Raising a lower bound with many small moment matrices: 3 electrons in 5 orbitals of CH₂=N···H···BeH with H1 1.72 Å from N and 1.32 Å from Be

The reacting complex CH₂=N···H···BeH, with H1 1.72 Å from N and 1.32 Å from Be, in a straight line. It lies in the xy plane. We keep 3 electrons in 5 localized ROHF/6-31G* orbitals of the doublet, and freeze the other 18. Filled in the mean field: 1 = σ(H1–Be). Half filled: 2 = p(N). Empty: 3 = pz(Be), 4 = p(Be), 5 = σ*(H1–Be).

Let a_p and b_p remove an up and a down electron from orbital p, and E_pq = a_p†a_q + b_p†b_q. Then H = Σ h_pq E_pq + ½ Σ (pq|rs) (E_pq E_rs − δ_qr E_ps) is defined by these rounded integrals, with h_pq = h_qp and (pq|rs) = (qp|rs) = (rs|pq). Any others are set to zero. That can drop small repulsion integrals, apart from their mean field, which we add to h. With that and the rounding, this H is only a model of the active space. Energies are in millihartree.
h11 = −1317, h22 = −976, h33 = −659, h44 = −659, h55 = −526, h12 = −29, h15 = −161, h25 = −7, h45 = 8
(11|11) = 557, (11|22) = 291, (11|33) = 322, (11|44) = 323, (11|55) = 534, (22|22) = 606, (22|33) = 176, (22|44) = 176, (22|55) = 280, (33|33) = 365, (33|44) = 326, (33|55) = 322, (44|44) = 366, (44|55) = 322, (55|55) = 553
(12|12) = 31, (13|13) = 28, (14|14) = 27, (15|15) = 127, (23|23) = 3, (24|24) = 3, (25|25) = 17, (34|34) = 20, (35|35) = 27, (45|45) = 27
(11|12) = −47, (11|15) = 112, (11|25) = 5, (22|12) = 75, (22|15) = 41, (22|24) = −2, (22|25) = −64, (33|12) = −38, (33|15) = −26, (33|25) = 25, (44|12) = −38, (44|14) = −2, (44|15) = −26, (44|25) = 25, (55|12) = −41, (55|15) = 133, (55|25) = 2
(12|15) = 2, (12|25) = −17, (13|23) = −9, (13|35) = −25, (14|24) = −9, (14|45) = −25, (15|25) = −18, (15|45) = 2, (23|35) = 9, (24|45) = 9

E₀ is the lowest energy of this finite-basis H for 3 electrons with total spin 1/2. ⟨H⟩ is linear in the moments γ_pq = ⟨E_pq⟩ and Γ(pq|rs) = ⟨E_pq E_rs⟩ − δ_qr γ_ps, the spin-free one- and two-electron reduced density matrices (RDMs). As H is real, we can take the state to be real, with γ_pq = γ_qp and Γ(pq|rs) = Γ(rs|pq) = Γ(qp|sr). Minimizing ⟨H⟩ over all values of the moments that meet a chosen set of necessary conditions is a semidefinite program, and gives a lower bound (the variational 2-RDM method, or bootstrap).

Our operators are the excitations E_pq, the triplet excitations M_pq = √6 b_p†a_q, the singlet pairs S_pq = b_q a_p + b_p a_q, the triplet pairs T_pq = √6 a_q a_p, the hole pairs S† and T†, and c_p = √2 a_p and c†. The square roots only clear fractions. Averaging a state over all directions of its spin leaves γ and Γ unchanged, so we always do so, for trial states too. Then γ and Γ determine the averages of our operators' products. Normal ordering gives
⟨S_pq†S_rs⟩ = Γ(pr|qs) + Γ(ps|qr)

The N-representability conditions that we impose are:
- Sum rules, two for the number of electrons and one for the total spin: Σ γ_pp = 3, Σ_r Γ(pq|rr) = 2γ_pq and Σ Γ(pq|qp) = 0.
- Box bounds: 0 ≤ γ_pp ≤ 2, 0 ≤ Γ(pp|qq) ≤ 4, and any other γ is within ±1 and Γ within ±2.
- ⟨A†A⟩ ≥ 0 for each single operator A above.
- The square O†O has ⟨O†O⟩ ≥ 0 for every real combination O of the operators in a chosen basis, so that their moment matrix ⟨A†B⟩ is positive semidefinite. It has a block for each type of operator, and the constant 1 counts as type E. Complete blocks give the P (S, T), Q (S†, T†) and G (E, M) conditions.

This H is small enough to diagonalize, so we do that first. To make a trial state, we take the main kets of the exact lowest state, and optimize and round their amplitudes. This trial state, which we don't normalize, gives an upper bound. In its kets, pq creates the singlet pair a_p†b_q† + a_q†b_p†, pp creates a_p†b_p†, and a lone p creates a_p†.
ψ = 200|11 2⟩ − 16|55 2⟩ − 6|33 2⟩ + 5|12 5⟩ − 5|44 2⟩ + 3|15 2⟩ − 3|55 1⟩ − 2|33 1⟩ − 2|44 1⟩
Its energy is U ≈ −2514.891, and its correlation energy, counted from its first ket, is 12.9. The orbitals hold 1.98, 1.00, 0.00, 0.00 and 0.01 electrons, each rounded separately. By the gap we mean U minus the lower bound, and by a gain or loss a rise or fall of the lower bound. We also solve with complete blocks beforehand, and use that bound and E₀ to judge our progress and decide when to stop.

We start with these operators in the basis:
Complete blocks: M, S†, T, T†
The bound is then −2537.68.

Small matrices are cheaper than large ones, so instead of enlarging that basis we now choose small sets of operators of one type, and require each set's own moment matrix to be positive semidefinite. Sets may overlap. A step can start a new set, extend one, or merge two, and its cost is the number of new entries below the diagonal. At each step we look for moves that would rule out the current minimizer, and shortlist them by cheap estimates that use ψ. We try each candidate by solving again, and keep the one that gains most for its cost. Those that we show or work through are picked afterwards: the best of each sort of move, and a random sample of the others. Choices are made before rounding, and ties or very near ties are broken arbitrarily. Gains, losses and computed bounds follow from the rounded gaps, so a very small gain or loss shows as zero. Moments, matrix entries, weights and other diagnostics are each rounded from unrounded values, so they can disagree in the last digits, or show as zero when small. Numbers are computed in floating point unless they are called proved. Proved bounds are rounded outwards, and the windows between them come from the printed numbers, as do percentages. By the minimizer we mean the optimal moments, taken near their analytic centre if they aren't unique.

Step 1, showing only what we keep:
step | gap | choice | cost | gain
1 | 22.79 | start {S22, S25} | 1 | 9.88

Step 2. The gap is 12.91. We try 21 candidates, and show 5.
The minimizer has Γ(25|25) = −0.08 (0.00 in ψ; coefficient 17 in ⟨H⟩, counting every term with this moment), Γ(24|24) = −0.06 (0.00 in ψ; coefficient 3 in ⟨H⟩), Γ(45|45) = −0.03 (0.00 in ψ; coefficient 27 in ⟨H⟩), Γ(22|22) = 0.00, Γ(44|44) = 0 and Γ(55|55) = 0. For O = S22 + 0.9 S55 + 0.8 S44,
⟨O†O⟩ = 2Γ(22|22) + 1.62Γ(55|55) + 1.28Γ(44|44) + 3.6Γ(25|25) + 3.2Γ(24|24) + 2.88Γ(45|45) = 0.00 + 0.00 + 0.00 − 0.29 − 0.19 − 0.09 = −0.57, against 0.035 in ψ.
candidate | a violated O | ⟨O†O⟩ | in ψ | cost | gain
add S15 to {S22, S25} | S15 − 0.8 S22 | −0.028 | 0.0002 | 2 | 2.16
start {E14, E45} | E14 − 0.9 E45 | −0.030 | 0.013 | 1 | 0.36
start {S11, S55} | S55 + 0.1 S11 | −0.063 | 0.0025 | 1 | 3.50
start {S22, S44, S55} | S22 + 0.9 S55 + 0.8 S44 | −0.57 | 0.035 | 3 | 2.59
start {S33, S55} | S33 + S55 | −0.14 | 0.050 | 1 | 1.60
We start {S11, S55}.

The dual solution is a certificate: it writes ⟨H⟩ as the bound plus nonnegative terms, such as weighted squares. A term's slack is its value in ψ, so the slacks add up to the gap and show where the bound, or ψ, falls short. In a tight certificate, an operator's square can therefore have a large weight only if the operator nearly annihilates ψ. A certificate's split into squares isn't unique, so squares that we quote in different places can come from different splits.

Step 3. The gap is 9.41. We try 21 candidates, and show 7.
Terms with most slack, taking at most one from each block: the square of M15 − 0.59 M55 − 0.52 M12 − 0.32 M25 + … with weight 58 has 1.8; the square of S11† + 0.34 S22† − 0.16 S15† + 0.13 S55† + … with weight 42 has 1.4.
The off-diagonal moments that lower the minimizer's energy most, relative to ψ, are Γ(15|15) = −0.22 (−0.16 in ψ; coefficient 127 in ⟨H⟩), γ15 = 0.020 (0.005 in ψ; coefficient −322 in ⟨H⟩), Γ(12|25) = 0.14 (0.04 in ψ; coefficient −34 in ⟨H⟩) and Γ(12|22) = −0.023 (0.000 in ψ; coefficient 150 in ⟨H⟩).
The minimizer has Γ(35|35) = −0.027 (0.005 in ψ; coefficient 27 in ⟨H⟩), Γ(33|33) = 0 and Γ(55|55) = 0.025. For O = S33 + 0.6 S55,
⟨O†O⟩ = 2Γ(33|33) + 0.72Γ(55|55) + 2.4Γ(35|35) = 0.000 + 0.018 − 0.065 = −0.047, against 0.026 in ψ.
candidate | a violated O | ⟨O†O⟩ | in ψ | cost | gain
add S44 to {S22, S25} | S22 + S44 | −0.23 | 0.003 | 2 | 0.52
add S33 to {S11, S55} | S33 + 0.9 S55 + 0.2 S11 | −0.17 | 0.040 | 2 | 2.12
start {S13, S35} | S13 − S35 | −0.034 | 0.0001 | 1 | 0.78
start {S14, S45} | S14 − S45 | −0.036 | 0.0001 | 1 | 0.74
start {S15, S33} | S15 − S33 | −0.060 | 0.0048 | 1 | 0.94
start {S33, S55} | S33 + 0.6 S55 | −0.047 | 0.026 | 1 | 0.92
start {S44, S55} | S44 + 0.6 S55 | −0.045 | 0.023 | 1 | 0.86
We add S33 to {S11, S55}.

Step 4. The gap is 7.29. We try 22 candidates, and show 7.
Slack in each block or other part of the certificate, leaving out any that rounds to zero: box bounds 0.1, single operators 0.2, M 4.9, S 0.6, S† 1.2, T 0.3.
candidate | a violated O | ⟨O†O⟩ | in ψ | cost | gain
add S33 to {S22, S25} | S22 + S33 | −0.21 | 0.004 | 2 | 0.24
add S22 to {S11, S33, S55} | S22 + 0.9 S55 | −0.23 | 0.021 | 3 | 0.90
add S44 to {S11, S33, S55} | S44 + 0.9 S55 + 0.2 S11 | −0.16 | 0.044 | 3 | 2.75
start {S22, S33, S55} | S22 + 0.7 S55 + 0.6 S33 | −0.30 | 0.023 | 3 | 0.70
start {S25, S44} | S44 + 0.8 S25 | −0.044 | 0.0092 | 1 | 0.51
start {S33, S44} | S33 + S44 | −0.075 | 0.014 | 1 | 0.35
start {S44, S55} | S44 + 0.6 S55 | −0.042 | 0.023 | 1 | 1.04
We start {S44, S55}.

Step 5. The gap is 6.25. We try 20 candidates, and show 8.
Terms with most slack: the square of M12 − 0.9 M15 + 0.62 M55 + 0.11 M44 + … with weight 44 has 1.4; the square of S11† + 0.6 S22† + 0.32 S12† − 0.13 S15† + … with weight 37 has 0.6.
Off the diagonal, the energy is lowered most by Γ(15|15) = −0.20 (−0.16 in ψ; coefficient 127 in ⟨H⟩), γ15 = 0.013 (0.005 in ψ; coefficient −322 in ⟨H⟩), Γ(11|12) = 0.027 (0.000 in ψ; coefficient −94 in ⟨H⟩) and Γ(12|25) = 0.10 (0.04 in ψ; coefficient −34 in ⟨H⟩).
candidate | a violated O | ⟨O†O⟩ | in ψ | cost | gain
merge {S11, S33, S55} and {S44, S55} | S44 + 0.8 S33 + 0.1 S11 | −0.082 | 0.012 | 2 | 1.71
add S55 to {S22, S25} | S22 + 0.9 S55 | −0.25 | 0.021 | 2 | 0.69
add S11 to {S44, S55} | S44 + 0.8 S55 + 0.1 S11 | −0.065 | 0.0024 | 2 | 1.41
start {S14, S45} | S14 − S45 | −0.021 | 0.0001 | 1 | 0.44
start {S22, S33, S55} | S22 + 0.8 S55 + 0.5 S33 | −0.31 | 0.026 | 3 | 0.74
start {S22, S44} | S22 + S44 | −0.12 | 0.003 | 1 | 0.07
start {S22, S55} | S22 + 0.9 S55 | −0.25 | 0.021 | 1 | 0.60
start {S33, S44} | S33 + S44 | −0.063 | 0.014 | 1 | 0.28
We merge {S11, S33, S55} and {S44, S55}.

Step 6. The gap is 4.54. We try 20 candidates, and show 7.
Terms with most slack: the square of M12 − 0.61 M15 + 0.54 M55 + 0.23 M33 + … with weight 52 has 1.4; the square of S12† + 0.86 S22† − 0.29 S15† + 0.11 S11† + … with weight 66 has 0.6.
The minimizer has Γ(25|25) = −0.08 (0.00 in ψ; coefficient 17 in ⟨H⟩), Γ(22|22) = 0.00 and Γ(55|55) = 0.02. For O = S22 + 0.9 S55,
⟨O†O⟩ = 2Γ(22|22) + 1.62Γ(55|55) + 3.6Γ(25|25) = 0.00 + 0.03 − 0.29 = −0.26, against 0.021 in ψ.
candidate | a violated O | ⟨O†O⟩ | in ψ | cost | gain
merge {S22, S25} and {S11, S33, S44, S55} | S22 + 0.8 S55 + 0.4 S33 + 0.4 S44 + 0.1 S11 | −0.39 | 0.002 | 8 | 1.28
add S44 to {S22, S25} | S22 + S44 | −0.15 | 0.003 | 2 | 0.09
add S55 to {S22, S25} | S22 + 0.9 S55 | −0.26 | 0.021 | 2 | 0.76
start {E13, E32} | E13 − 0.06 E32 | −0.0033 | 0.0043 | 1 | 0.06
start {S12, S44} | S44 − 0.1 S12 | −0.0090 | 0.0088 | 1 | 0.08
start {S14, S24} | S14 − S24 | −0.019 | 0.0002 | 1 | 0.21
start {S22, S55} | S22 + 0.9 S55 | −0.26 | 0.021 | 1 | 0.70
We start {S22, S55}.

Step 7. The gap is 3.84. We try 22 candidates, and show 7.
candidate | a violated O | ⟨O†O⟩ | in ψ | cost | gain
merge {S11, S33, S44, S55} and {S22, S55} | S22 + S33 | −0.16 | 0.004 | 3 | 0.38
add S15 to {S22, S25} | S15 − 0.7 S22 | −0.010 | 0.0002 | 2 | 0.37
add S12 to {S11, S33, S44, S55} | S33 + S44 − 0.2 S12 | −0.035 | 0.037 | 4 | 1.08
add S33 to {S22, S55} | S22 + S33 | −0.16 | 0.004 | 2 | 0.10
add S44 to {S22, S55} | S22 + S44 | −0.15 | 0.003 | 2 | 0.10
start {S13, S23} | S13 − S23 | −0.022 | 0.0004 | 1 | 0.31
start {S14, S24} | S14 − S24 | −0.020 | 0.0002 | 1 | 0.27
We start {S13, S23}.

Step 8. The gap is 3.53. We try 19 candidates, and show 8.
The minimizer has Γ(12|52) = 0.0047 (0.000 in ψ; coefficient −34 in ⟨H⟩), Γ(11|55) = 0.001, Γ(15|51) = −0.001 and Γ(22|22) = 0.002. For O = S15 − 0.8 S22,
⟨O†O⟩ = [Γ(11|55) + Γ(15|51)] + 1.28Γ(22|22) − 3.2Γ(12|52) = 0.0000 + 0.0026 − 0.0150 = −0.0124, against 0.0002 in ψ.
candidate | a violated O | ⟨O†O⟩ | in ψ | cost | gain
merge {S11, S33, S44, S55} and {S22, S55} | S22 + S44 | −0.21 | 0.003 | 3 | 0.32
add S15 to {S22, S25} | S15 − 0.8 S22 | −0.012 | 0.0002 | 2 | 0.40
add S12 to {S11, S33, S44, S55} | S44 − 0.1 S12 | −0.014 | 0.0088 | 4 | 0.92
add S22 to {S11, S33, S44, S55} | S22 + S44 | −0.21 | 0.003 | 4 | 0.32
add S15 to {S22, S55} | S15 − 0.8 S22 | −0.012 | 0.0002 | 2 | 0.28
start {S14, S24} | S14 − S24 | −0.036 | 0.0002 | 1 | 1.05
start {S14, S45} | S14 − S45 | −0.021 | 0.0001 | 1 | 0.61
start {S24, S45} | S24 + S45 | −0.048 | 0.0006 | 1 | 0.49
We start {S14, S24}.

Step 9. The gap is 2.475. We try 23 candidates, and show 6.
Terms with most slack: the square of M15 − 0.36 M12 − 0.33 M55 − 0.23 M11 + … with weight 87 has 0.7; the square of S12† + 0.71 S22† − 0.53 S11† − 0.12 S15† + … with weight 41 has 0.24; the square of T15 − 0.12 T25 + 0.04 T14 + … with weight 74 has 0.20.
Off the diagonal, the energy is lowered most by Γ(15|22) = −0.019 (0.005 in ψ; coefficient 82 in ⟨H⟩), Γ(11|15) = −0.003 (0.005 in ψ; coefficient 224 in ⟨H⟩) and Γ(12|22) = −0.012 (0.000 in ψ; coefficient 150 in ⟨H⟩).
The minimizer has Γ(24|24) = −0.021 (0.000 in ψ; coefficient 3 in ⟨H⟩), Γ(22|22) = 0.000 and Γ(44|44) = 0.002. For O = S22 + S44,
⟨O†O⟩ = 2Γ(22|22) + 2Γ(44|44) + 4Γ(24|24) = 0.000 + 0.004 − 0.084 = −0.080, against 0.0029 in ψ.
candidate | a violated O | ⟨O†O⟩ | in ψ | cost | gain
merge {S11, S33, S44, S55} and {S22, S55} | S22 + S44 | −0.080 | 0.0029 | 3 | 0.097
add S12 to {S11, S33, S44, S55} | S33 + S44 − 0.2 S12 + 0.1 S11 | −0.032 | 0.033 | 4 | 0.784
add S15 to {S22, S55} | S15 − 0.9 S22 | −0.0087 | 0.00025 | 2 | 0.045
add S44 to {S22, S55} | S22 + S44 | −0.080 | 0.0029 | 2 | 0.030
start {S15, S25} | S15 − 0.8 S25 | −0.0064 | 0.0034 | 1 | 0.296
start {S22, S44} | S22 + S44 | −0.080 | 0.0029 | 1 | 0.030
We start {S15, S25}.

Step 10. The gap is 2.179. We try 24 candidates, and show 8.
candidate | a violated O | ⟨O†O⟩ | in ψ | cost | gain
merge {S22, S25} and {S15, S25} | S15 − S22 | −0.0088 | 0.00025 | 1 | 0.041
add S12 to {S11, S33, S44, S55} | S44 + 0.9 S33 − 0.2 S12 | −0.022 | 0.037 | 4 | 0.678
add S11 to {S22, S55} | S22 + S55 + 0.1 S11 | −0.0089 | 0.0025 | 2 | 0.027
add S33 to {S22, S55} | S22 + S33 | −0.060 | 0.0040 | 2 | 0.015
start {S12, S25} | S25 − 0.07 S12 | −0.0035 | 0.0069 | 1 | 0.015
start {S14, S45} | S45 − 0.8 S14 | −0.0052 | 0.00006 | 1 | 0.072
start {S15, S22} | S15 − S22 | −0.0088 | 0.00025 | 1 | 0.041
start {S22, S33, S44} | S22 + 0.7 S44 + 0.6 S33 | −0.088 | 0.0057 | 3 | 0.040
We add S12 to {S11, S33, S44, S55}.

Steps 11 to 18, showing only what we keep:
step | gap | choice | cost | gain
11 | 1.501 | merge {S22, S25} and {S15, S25} | 1 | 0.084
12 | 1.417 | start {S13, S35} | 1 | 0.036
13 | 1.381 | start {S14, S45} | 1 | 0.108
14 | 1.273 | start {S12, S25} | 1 | 0.048
15 | 1.225 | start {S22, S44} | 1 | 0.031
16 | 1.194 | start {S22, S33} | 1 | 0.028
17 | 1.166 | merge {S15, S22, S25} and {S12, S25} | 2 | 0.042
18 | 1.124 | start {S22, S24} | 1 | 0.016

We stop here to keep the program small. We end with 10 sets and 24 entries, for which the bound is −2515.999 and the gap is 1.108:
set | loss if removed
S22, S55 | 0.838
S13, S23 | 0.350
S14, S24 | 0.335
S11, S12, S33, S44, S55 | 5.38
S13, S35 | 0.148
S14, S45 | 0.142
S22, S44 | 0.030
S22, S33 | 0.027
S12, S15, S22, S25 | 3.30
S22, S24 | 0.016
Merging all the sets of each type would take 91 entries and leave a gap of 0.899.

Completing every block, which gives all of P, Q and G, would leave a gap of 0.697. Adding the T1 and T2 conditions as well, ⟨O†O + OO†⟩ ≥ 0 for every cubic O, would leave 0.089.

The sum-of-squares certificate for the conditions that we chose, rounded to rational numbers and verified in exact arithmetic, proves E₀ ≥ −2516.000. These are some of its main squares:
weight | operator | slack
177 | M15 − 0.16 M55 − 0.14 M33 − 0.14 M44 + … | 0.21
67 | S44 + 0.3 S55 + 0.07 S33 + 0.06 S11 + … | 0.02
66 | S33 + 0.26 S55 + 0.05 S11 − 0.04 S12 | 0.01
53 | S11† − 0.3 S12† + 0.21 S15† + 0.15 S22† + … | 0.09
34 | S55 + 0.08 S11 − 0.03 S12 | 0.003
28 | M13 + 0.88 M53 − 0.34 M23 + 0.34 M35 + … | 0.03
Since M15 takes an electron from the nearly empty σ*(H1–Be), it nearly annihilates ψ, and its square averages to only 0.041 there.
To see why S44 and S11 go together, note that S44|44 2⟩ = S11|11 2⟩. These kets have amplitudes −5 and 200 in ψ, so they cancel in S44 + 0.025 S11. Its square averages to 0.00040 in ψ, against 0.0029 for S44 alone.
Note that S33|33 2⟩ = S11|11 2⟩. These kets have amplitudes −6 and 200 in ψ, so they cancel in S33 + 0.03 S11. Its square averages to 0.00040 in ψ, against 0.0040 for S33 alone.

With the trial state, we have proved −2516.000 ≤ E₀ ≤ −2514.891, a window of 1.109, or 8.6% of ψ's correlation energy. Our earlier diagonalization gave E₀ ≈ −2514.970, so the lower bound is off by 1.030 and the upper by 0.079.